A two-dimensional donor in a magnetic field, with a flux line: moment bounds

In effective atomic units H = ½(p + A)² − 1/r in the continuum plane, with A_φ = ½r + 0.5/r and no spin. Enclose E, the lowest level that goes as e^(imφ) with m = −2 and vanishes at the origin.

Bounds are rounded outwards (lower ones down, upper ones up). Gaps and percentages come from the printed numbers.

The radial potential is 1.125/r² − 1/r − 0.75 + 0.125r². Without the charge, the lowest radial function is g = r^(3/2) exp(−0.25r²), at 0.5. Write E = 0.5 − b. Then b > 0, and dropping the r² term gives b ≤ 1.375.

The true radial function ψ is positive, so μⱼ = ∫rʲgψ dr are moments of a positive measure. Testing the equation against rʲg gives (b + ½j)μⱼ₊₁ = μⱼ + ½j(j + 3)μⱼ₋₁. From μ₀ = 1,
  μ₁ = 1/b
  μ₂ = (μ₁ + 2μ₀)/(b + 0.5) = (2 + 4b)/[b(1 + 2b)]
  μ₃ = (μ₂ + 5μ₁)/(b + 1) = (7 + 14b)/[b(1 + 2b)(1 + b)]
  μ₄ = (μ₃ + 9μ₂)/(b + 1.5) = (50 + 136b + 72b²)/[b(1 + 2b)(1 + b)(3 + 2b)]
  μ₅ = (μ₄ + 14μ₃)/(b + 2) = (344 + 920b + 464b²)/[b(1 + 2b)(1 + b)(3 + 2b)(2 + b)]
  μ₆ = (μ₅ + 20μ₄)/(b + 2.5) = (4688 + 14720b + 12128b² + 2880b³)/[b(1 + 2b)(1 + b)(3 + 2b)(2 + b)(5 + 2b)]

So every Hankel determinant of the moments is positive. Each is cleared of positive factors here, and solved within the interval left so far.
  μ₀μ₂ − μ₁²: −1 + 2b > 0, so b ≥ 0.50000.
  μ₁μ₃ − μ₂²: 3 − 4b > 0, so b ≤ 0.75000.
  3×3, from μ₀ to μ₄: 10 − 57b + 38b² + 56b³ > 0, so b ≥ 0.56434.
  3×3, from μ₁ to μ₅: 322 + 1349b − 1168b² − 2988b³ − 1136b⁴ > 0, so b ≤ 0.57999.
  4×4, from μ₀ to μ₆: 14180 + 47956b − 71375b² − 302376b³ − 84328b⁴ + 424464b⁵ + 486192b⁶ + 201792b⁷ + 29568b⁸ > 0, so b ≥ 0.57135.

To illustrate, take b a little off the final result. At b = 0.56, μ₁ to μ₄ are 1.78571, 3.57143, 8.01282 and 19.4930, and the matrix from μ₀ has pivots 1.00, 0.383 and −0.25. At b = 0.58, μ₁ to μ₅ are 1.724138, 3.448276, 7.638586, 18.59282 and 48.65621, and the matrix from μ₁ has pivots 1.72, 0.742 and −0.0010. So both are excluded.

Exact root isolation continues this, with abs(b) taken at the last upper bound:
last moment | degree in b | b ≥ | b ≤ | gap/abs(b) | seconds
μ₂ | 1 | 0.50 | 1.38 | 1.5 | <0.001
μ₃ | 1 | 0.50 | 0.75 | 0.44 | <0.001
μ₄ | 3 | 0.56 | 0.75 | 0.33 | <0.001
μ₅ | 4 | 0.564 | 0.580 | 0.028 | 0.001
μ₆ | 8 | 0.5713 | 0.5800 | 0.015 | 0.003
μ₇ | 10 | 0.5713 | 0.5726 | 0.0023 | 0.006
μ₈ | 15 | 0.57198 | 0.57256 | 0.0010 | 0.01
μ₉ | 17 | 0.571988 | 0.572083 | 1.7e-4 | 0.01
μ₁₀ | 24 | 0.572042 | 0.572083 | 7.2e-5 | 0.02
μ₁₁ | 27 | 0.5720420 | 0.5720495 | 1.3e-5 | 0.03
μ₁₂ | 35 | 0.5720464 | 0.5720495 | 5.4e-6 | 0.07
μ₁₃ | 38 | 0.57204648 | 0.57204706 | 1.0e-6 | 0.1
μ₁₄ | 48 | 0.57204683 | 0.57204706 | 4.0e-7 | 0.2
So −0.07204706 ≤ E ≤ −0.07204683. First-order theory gives b ≈ √0.5·Γ(2)/Γ(5/2) ≈ 0.5319, which understates the binding by 7.0%.